Anharmonic zero-point energy of FSCl

In dimensionless normal coordinates q ∈ ℝ³, without rotational and Coriolis terms, model FSCl by H = Σωᵢ(pᵢ² + qᵢ²)/2 + V₃ + V₄ + 0.008Σqᵢ⁶, with pᵢ = −i∂ᵢ. In cm⁻¹, ω₁ = 776 (S–F stretch), ω₂ = 528 (S–Cl stretch) and ω₃ = 267 (bend), and

V₃ = −45q₁³ + 12q₁²q₂ − 16q₁q₂q₃ + 9.3q₁q₃² − 25q₂³ − 9.8q₂²q₃ − 5.9q₃³,
V₄ = 3.6q₁⁴ − q₁²q₂² − 3.9q₁²q₃² + 1.6q₂⁴ − 0.33q₂²q₃² + 0.36q₃⁴.

These are the leading terms, rounded, of a fit to B3LYP/def2-TZVPP gradients, and the sextic wall is added by hand. Bound the lowest eigenvalue E. All claims are about this model, not about experiment.

Bounds, including any figure marked "at least", are rounded outwards (lower ones down, upper ones up), and the threshold for t is rounded up. Widths and percentages come from the printed numbers.

The wall is needed. Without it, the potential along q = t(1, 0, 2) is 922t² − 55t³ − 6.24t⁴, negative beyond t = 8.53, so a wave packet moved out there has arbitrarily low energy.

The harmonic ground state has energy 785.5, plus ¾(3.6 + 1.6 + 0.36) + ¼(−1 − 3.9 − 0.33) = 2.8625 from V₄ and 0.045 from the wall. So E ≤ 788.4075. At second order, V₃'s mean slopes lower this by 62.85²/1552 + 31.5²/1056 + 13.75²/534 = 3.839, and its three-quantum states by 1.053 (0.652 from q₁³). The result, 783.516, is no bound.

For polynomials Wᵢ(q), ‖(∂ᵢ + Wᵢ)ψ‖² ≥ 0 says that pᵢ² ≥ ∂ᵢWᵢ − Wᵢ². So E ≥ L if the potential plus Σωᵢ(∂ᵢWᵢ − Wᵢ²)/2 − L is a sum of squares. A semidefinite program finds W and a Gram matrix of size 20, which are then made exact and checked. The slack is the distance from L to the best upper bound, 783.588, relative to the 4.82 by which the harmonic state lies above that.

terms in Wᵢ | coefficients | L | slack | time
linear | 12 | 565.5 | 4520% | 100 ms
linear, and qᵢ², qᵢ³ | 18 | 763.4 | 419% | 90 ms
any quadratic (without qᵢ³) | 30 | 763.1 | 425% | 100 ms
cubic in qᵢ and one other mode | 48 | 777.2 | 133% | 100 ms
any cubic | 60 | 783.25 | 7.0% | 200 ms

Ritz's method gives E ≤ 784.61 with up to 2 quanta (10 states), 783.591 with up to 4 quanta (35 states), 783.589 with up to 6 quanta (84 states) and 783.588 with up to 14 quanta (680 states).

The last certificate's largest terms are

W₁ ≈ q₁ − 0.057q₁² − 0.055 − 0.01q₂q₃ + 0.007q₁q₂
W₂ ≈ 0.999q₂ − 0.047q₂² − 0.042 − 0.012q₂q₃ + 0.012q₁²
W₃ ≈ 0.999q₃ − 0.036 − 0.022q₃² + 0.015q₁q₃ − 0.012q₂²

To first order, −45q₁³ calls for 3·(−45)/2328 = −0.058 as the coefficient of q₁² in W₁; the optimum has −0.057. The dual program is a relaxation: it minimizes the energy over moments of q that obey just these inequalities. The next table gives the fall in L when one Wᵢ alone is kept linear, and uncertified moments for linear W / cubic W / the best Ritz state.

mode | loss | ⟨q⟩ | ⟨q²⟩ | ⟨q⁴⟩
1 (776) | 78 | 0.039 / 0.081 / 0.080 | 0.733 / 0.512 / 0.511 | 55.38 / 0.58 / 0.79
2 (528) | 46 | 0.029 / 0.060 / 0.059 | 0.680 / 0.507 / 0.507 | 31.34 / 0.70 / 0.78
3 (267) | 8.6 | 0.037 / 0.052 / 0.052 | 0.835 / 0.506 / 0.506 | 61.65 / 0.77 / 0.77

Of the first row's slack, the second row (one-mode terms) removes 91%, and the fourth (those and pairs of modes) 97%. For this model of FSCl, 783.25 ≤ E ≤ 783.588, a width of 0.043% of E. The harmonic value 785.5 is too high by at least 1.9, and the second-order one is not excluded. With the wall raised from 0.008, the same methods give [783.48, 783.69] (width 0.21) at 0.024 and [783.74, 784.03] (width 0.29) at 0.08.

Gaps and ratios use the printed bounds unless stated. Intermediate decimals and uncertified values are each rounded from full precision, but the second-order result uses the printed terms. The final lower bound is the row 'any cubic', and needs its whole certificate, not just the terms printed.